Weighted Anderson clusters for the spin-1 Heisenberg twisted AB₂ chain

Each cell n ∈ ℤ has spins aₙ, bₙ and cₙ of length 1 (ħ = 1), and

H = Σₙ [aₙ·bₙ + cₙ·aₙ₊₁ + 1.5 (aₙ·cₙ + bₙ·aₙ₊₁)].

Bound the ground-state energy per cell, e, by sharing each coupling among its copies in a finite cluster, equally and then optimally.

Gaps and percentage ranges come from the printed, rounded bounds, and the ranges are rounded outwards (lower ends down, upper ends up).

If the translates of K add up to H, then e is at least K's lowest level. All bounds are verified and rounded outwards. On the consecutive sites a₁, b₁, c₁, a₂, b₂, c₂ (written a₁…c₂), equal shares give

K = (1/2) (a₁·b₁ + a₂·b₂) + c₁·a₂ + (3/4) (a₁·c₁ + a₂·c₂) + (3/2) b₁·a₂.

The lowest sectors of K begin at −5.781 for total spin 0 (15 multiplets), −6.097 for 1 (36), −6.551 for 2 (40) and −5.544 for 3 (29). So e ≥ −6.551.

The lowest multiplet has ⟨a₁·b₁⟩ = −1.28 and ⟨a₂·b₂⟩ = −0.96; ⟨a₁·c₁⟩ = −1.57 and ⟨a₂·c₂⟩ = −1.13. To first order, moving part of a positive coupling to a copy with a higher mean raises the level. Optimizing and rounding gives

K = a₂·b₂ + c₁·a₂ + 1.5 a₂·c₂ + 1.5 b₁·a₂.

The lowest sectors of K begin at −5.373 for total spin 1, −6.2984 for 2, −6.2984 for 3 and −6.2984 for 4. So e ≥ −6.299. These shares leave a₁ out altogether. This cluster's −6.297 in the table below uses the shares before rounding.

Matrix-product states of bond dimension χ give e ≤ −5.676 (χ = 2), −6.129 (χ = 4), −6.169 (χ = 8) and −6.170 (χ = 16 to 48). For 8 of the 14 clusters tried, picked by their results, the table has the lower bound with equal shares, that level's total spin, and the bound with optimized shares. A gap is the distance to −6.170 as a fraction of |e| ≈ 6.170.

cluster | spins | states | equal shares | total spin | gap | optimized | gap | time
a₁…a₂ | 4 | 81 | −7.585 | 0 | 23% | −7.585 | 23% | 0.02 s
a₁…b₂ | 5 | 243 | −7.194 | 1 | 17% | −7.170 | 16% | 0.03 s
b₁…c₂ | 5 | 243 | −6.299 | 3 | 2.1% | −6.299 | 2.1% | 0.01 s
c₁…a₃ | 5 | 243 | −7.194 | 1 | 17% | −7.170 | 16% | 0.03 s
a₁…c₂ | 6 | 729 | −6.551 | 2 | 6.2% | −6.297 | 2.1% | 0.1 s
a₁…a₃ | 7 | 2187 | −6.751 | 1 | 9.4% | −6.294 | 2.0% | 0.2 s
b₁…c₃ | 8 | 6561 | −6.237 | 4 | 1.1% | −6.232 | 1.0% | 0.3 s
a₁…c₃ | 9 | 19683 | −6.405 | 3 | 3.8% | −6.229 | 0.96% | 1 s

So −6.229 ≤ e ≤ −6.170. The lower bound comes from the row a₁…c₃, whose shares are listed below. The cluster a₁…b₂, which cuts c₀·a₁, b₀·a₁ on the left and a₂·c₂, b₂·a₃ on the right, leaves an optimized gap of 1.000, which is 7.8 times the 0.129 of b₁…c₂, which cuts a₁·b₁, a₁·c₁ on the left and c₂·a₃, b₂·a₃ on the right. On a₁…a₃ optimizing gains 0.457. With the rest kept equal, reweighting aₙ·bₙ and cₙ·aₙ₊₁ alone recovers 21% of the unrounded gain; aₙ·cₙ and bₙ·aₙ₊₁ alone, 43% (separate gains need not add up).

On a₁…c₃, the rounded shares below, listed from left to right, prove e ≥ −6.229. At the optimum, some state of the lowest level gives all copies of a term one mean. The means are uncertified.

term | copies' means at equal shares | new shares | common mean at the optimum | trial state
aₙ·bₙ | −1.29, −0.97, −1.06 | 0, 0.56, 0.44 | −1.128 | −1.107
cₙ·aₙ₊₁ | −1.15, −1.18 | 0.48, 0.52 | −1.125 | −1.107
aₙ·cₙ | −1.59, −1.17, −1.23 | 0.04, 0.8, 0.66 | −1.320 | −1.319
bₙ·aₙ₊₁ | −1.43, −1.41 | 0.73, 0.77 | −1.331 | −1.319

The classical energy is −5, so fluctuations deepen it by 23.4 to 24.6%. Linear spin-wave theory gives −6.1312, above [−6.229, −6.170].

With coupling J on aₙ·cₙ and bₙ·aₙ₊₁, the cluster a₁…c₂ has these rounded best shares. The upper bounds use χ ≤ 16.

J | equal-share bound | shares of aₙ·bₙ | aₙ·cₙ | e ≥ | e ≤
0.375 | −3.754 | 0, 1 | 0, 0.375 | −3.577 | −3.516
0.75 | −4.565 | 0, 1 | 0, 0.75 | −4.393 | −4.300
2.25 | −8.744 | 0, 1 | 0, 2.25 | −8.360 | −8.208
3 | −11.037 | 0, 1 | 0, 3 | −10.491 | −10.323